Choosing moments to bound the energy of an open chain of 15 sites in the attractive Hubbard model

The 15 sites have one orbital each, and the 14 bonds are 1–2–…–15. The Hamiltonian is H = −t Σ hᵢⱼ + U Σ nᵢ↑nᵢ↓, where hᵢⱼ = Σσ (c†ᵢσ cⱼσ + h.c.) hops along a bond. Here t = 1 and U = −4, so energies are in units of t.

E₀ is the lowest energy of this finite lattice model with 14 electrons. Which of 10 families of constraints raise a lower bound on it most?

Bounds are rounded outwards (lower ones down, upper ones up). Unless stated otherwise, gaps and percentages come from the printed numbers.

The one-electron levels are ±1.962, ±1.848, ±1.663, ±1.414, ±1.111, ±0.765, ±0.390 and 0, so 14 free electrons close a shell below a gap of 0.390, at a total of −18.31. With the interaction, the best determinant found gives E₀ ≤ −34.594, and a matrix-product state of bond dimension 200 gives E₀ ≤ −36.202. Their difference, 1.608, serves as the correlation energy.

A ground state makes the matrix ⟨A†B⟩ positive semidefinite for A, B in any list of operators, and has ⟨A†(Σnᵢ − 14)⟩ = 0, so the least ⟨H⟩ under these conditions is a lower bound. The first list has 1, cᵢσ, nᵢ, nᵢ↑nᵢ↓, cᵢ↑cᵢ↓, the spins Sᵢ and their adjoints. Averaging over spin rotations and the twofold symmetry of H leaves 401 unknown moments, and the bound is −46.307, which up to rounding is the free value plus U for seven pairs. No state has the optimal moments found. They make site 2 empty, single and double with probabilities p₀ = 0.500, p₁ = 0.000 and p₂ = 0.500, for which Cauchy–Schwarz limits √(⟨h₁₂⟩² + ⟨h₂₃⟩²) to √(8p₁)(√p₀ + √p₂) = 0.00, yet they have √(1.681² + 1.035²) = 1.97.

At site 2 the equations of motion are
  [c₂↑, H] = −c₁↑ − c₃↑ − 4n₂↓c₂↑,
  [n₂↓c₂↑, H] = −4n₂↓c₂↑ − (n₂↓c₁↑ − S⁻₂c₁↓ + c†₁↓c₂↑c₂↓) − (n₂↓c₃↑ − S⁻₂c₃↓ + c†₃↓c₂↑c₂↓).
They suggest some of these 10 candidates, each taken together with adjoints, spin-rotated images and i ↔ j:
- Hubbard operators: nᵢ↓cᵢ↑ on the 15 sites
- bond hops: c†ᵢσ cⱼσ′ on the 14 bonds
- spin-dressed electrons: Sᶻᵢcⱼ↑ + S⁻ᵢcⱼ↓ on the 14 bonds
- pair-dressed holes: c†ⱼ↓cᵢ↑cᵢ↓ on the 14 bonds
- electron triples: cᵢ↑cᵢ↓cⱼ↑ on the 14 bonds
- spin-dressed Hubbard operators: Sᶻᵢ(nⱼ↓ − ½)cⱼ↑ + S⁻ᵢ(nⱼ↑ − ½)cⱼ↓ on the 14 bonds
- distant hops: c†ᵢσ cₖσ′ on the 13 pairs i, k two bonds apart
- distant pairs: cᵢσ cₖσ′ on the 13 pairs i, k two bonds apart
- two-site density matrices: ρ ⪰ 0 on the 14 bonds
- three-site density matrices: ρ ⪰ 0 on the 13 connected triples

Each round tries every candidate left. The table gives the share of the remaining gap that it closes, and the best is kept. A row ends when its family is kept, and too large means over 3500 moments. We stop after six rounds. Figures for sets whose bounds aren't printed use unrounded values.

candidate | round 1 | round 2 | round 3 | round 4 | round 5 | round 6
Hubbard operators | 87% | 3% | 19%
bond hops | 88%
spin-dressed electrons | 55% | 0.1% | 0% | 19%
pair-dressed holes | 0% | 1% | 3% | 11% | 19%
electron triples | 0% | 0.3% | 9% | 12% | 6% | 4%
spin-dressed Hubbard operators | 17% | 0% | 0% | 3% | 14% | too large
distant hops | 1% | 9% | 12% | 3% | 1% | 1%
distant pairs | 0% | 0% | 0% | 0% | 0% | 0%
two-site density matrices | 41% | 8% | 0% | 0% | 0% | 0%
three-site density matrices | 85% | 37%

round | added | moments | largest block | seconds for the kept set | E₀ ≥ | gap/correlation energy
1 | bond hops | 877 | 30 | 1.0 | −37.447 | 77%
2 | three-site density matrices | 1294 | 30 | 2.0 | −36.986 | 49%
3 | Hubbard operators | 1414 | 30 | 1.7 | −36.836 | 39%
4 | spin-dressed electrons | 1888 | 30 | 4.5 | −36.716 | 32%
5 | pair-dressed holes | 2674 | 44 | 8.0 | −36.620 | 26%
6 | electron triples | 2836 | 44 | 8.0 | −36.604 | 25%

The Hubbard operators work together with the three-site density matrices: they raise the bound by 0.033 in round 2, but by 0.150 in round 3. Once the bond hops are in, the gain from Hubbard operators falls from 8.819 to 0.033. Leaving one family out of the final set multiplies its gap by 1.01 (bond hops), 1.42 (three-site density matrices), 1.73 (Hubbard operators), 1.30 (spin-dressed electrons), 1.21 (pair-dressed holes) and 1.04 (electron triples).

Here are some uncertified moments of the optima found, beside the symmetry-averaged trial state's. Some spin correlations are left out.

moment | round 1 | round 2 | round 6 | trial state
⟨n₁⟩ | 0.762 | 0.754 | 0.798 | 0.773
⟨n₂⟩ | 1.070 | 1.071 | 1.052 | 1.116
⟨n₃⟩ | 0.847 | 0.820 | 0.838 | 0.746
⟨n₄⟩ | 1.027 | 1.055 | 1.035 | 1.157
⟨n₅⟩ | 0.890 | 0.870 | 0.869 | 0.724
⟨n₆⟩ | 1.000 | 1.027 | 1.013 | 1.178
⟨n₇⟩ | 0.909 | 0.895 | 0.892 | 0.714
⟨n₁↑n₁↓⟩ | 0.312 | 0.307 | 0.335 | 0.316
⟨n₂↑n₂↓⟩ | 0.446 | 0.429 | 0.426 | 0.459
⟨n₃↑n₃↓⟩ | 0.337 | 0.313 | 0.321 | 0.277
⟨n₄↑n₄↓⟩ | 0.425 | 0.430 | 0.417 | 0.477
⟨n₅↑n₅↓⟩ | 0.356 | 0.338 | 0.336 | 0.264
⟨n₆↑n₆↓⟩ | 0.411 | 0.415 | 0.406 | 0.488
⟨n₇↑n₇↓⟩ | 0.366 | 0.351 | 0.346 | 0.258
⟨h₁₂⟩ | 1.167 | 1.149 | 1.163 | 1.253
⟨h₂₃⟩ | 0.949 | 0.957 | 0.896 | 0.777
⟨h₃₄⟩ | 1.061 | 1.105 | 1.073 | 1.105
⟨h₄₅⟩ | 1.015 | 0.997 | 0.969 | 0.873
⟨h₅₆⟩ | 1.040 | 1.057 | 1.032 | 1.037
⟨h₆₇⟩ | 1.029 | 1.034 | 1.001 | 0.932
⟨h₇₈⟩ | 1.034 | 1.040 | 1.014 | 0.984
⟨S₁·S₂⟩ | – | −0.081 | −0.085 | −0.092
⟨S₂·S₃⟩ | – | −0.059 | −0.058 | −0.048
⟨S₃·S₄⟩ | – | −0.072 | −0.073 | −0.077
⟨S₄·S₅⟩ | – | −0.060 | −0.063 | −0.056
⟨S₅·S₆⟩ | – | −0.066 | −0.069 | −0.071
⟨S₆·S₇⟩ | – | −0.064 | −0.066 | −0.061

With the multipliers checked in interval arithmetic, the families kept give −36.604 ≤ E₀ ≤ −36.202. For other values of U, here is the bracket with the first list and Hubbard operators, and the share of it that one more family closes.

U | −8 | −2 | 1 | 2 | 4 | 8 | 16
E₀ ≤ | −60.685 | −26.061 | −15.309 | −12.869 | −9.484 | −6.299 | −4.231
E₀ ≥ | −61.948 | −26.789 | −15.598 | −13.656 | −11.048 | −8.360 | −6.333
bond hops | 1% | 5% | 1% | 5% | 4% | 1% | 0.4%
spin-dressed electrons | 12% | 20% | 48% | 48% | 44% | 43% | 45%
pair-dressed holes | 14% | 11% | 7% | 4% | 2% | 1% | 1%
electron triples | 0% | 0% | 0% | 0% | 0% | 0% | 0%
spin-dressed Hubbard operators | 9% | 13% | 10% | 10% | 8% | 11% | 21%
distant hops | 0% | 0% | 0% | 0% | 0% | 0% | 0%
distant pairs | 0% | 0% | 0% | 0% | 0% | 0% | 0%
two-site density matrices | 0.4% | 0% | 0.1% | 0.4% | 2% | 21% | 50%
three-site density matrices | 48% | 20% | 20% | 30% | 45% | 65% | 83%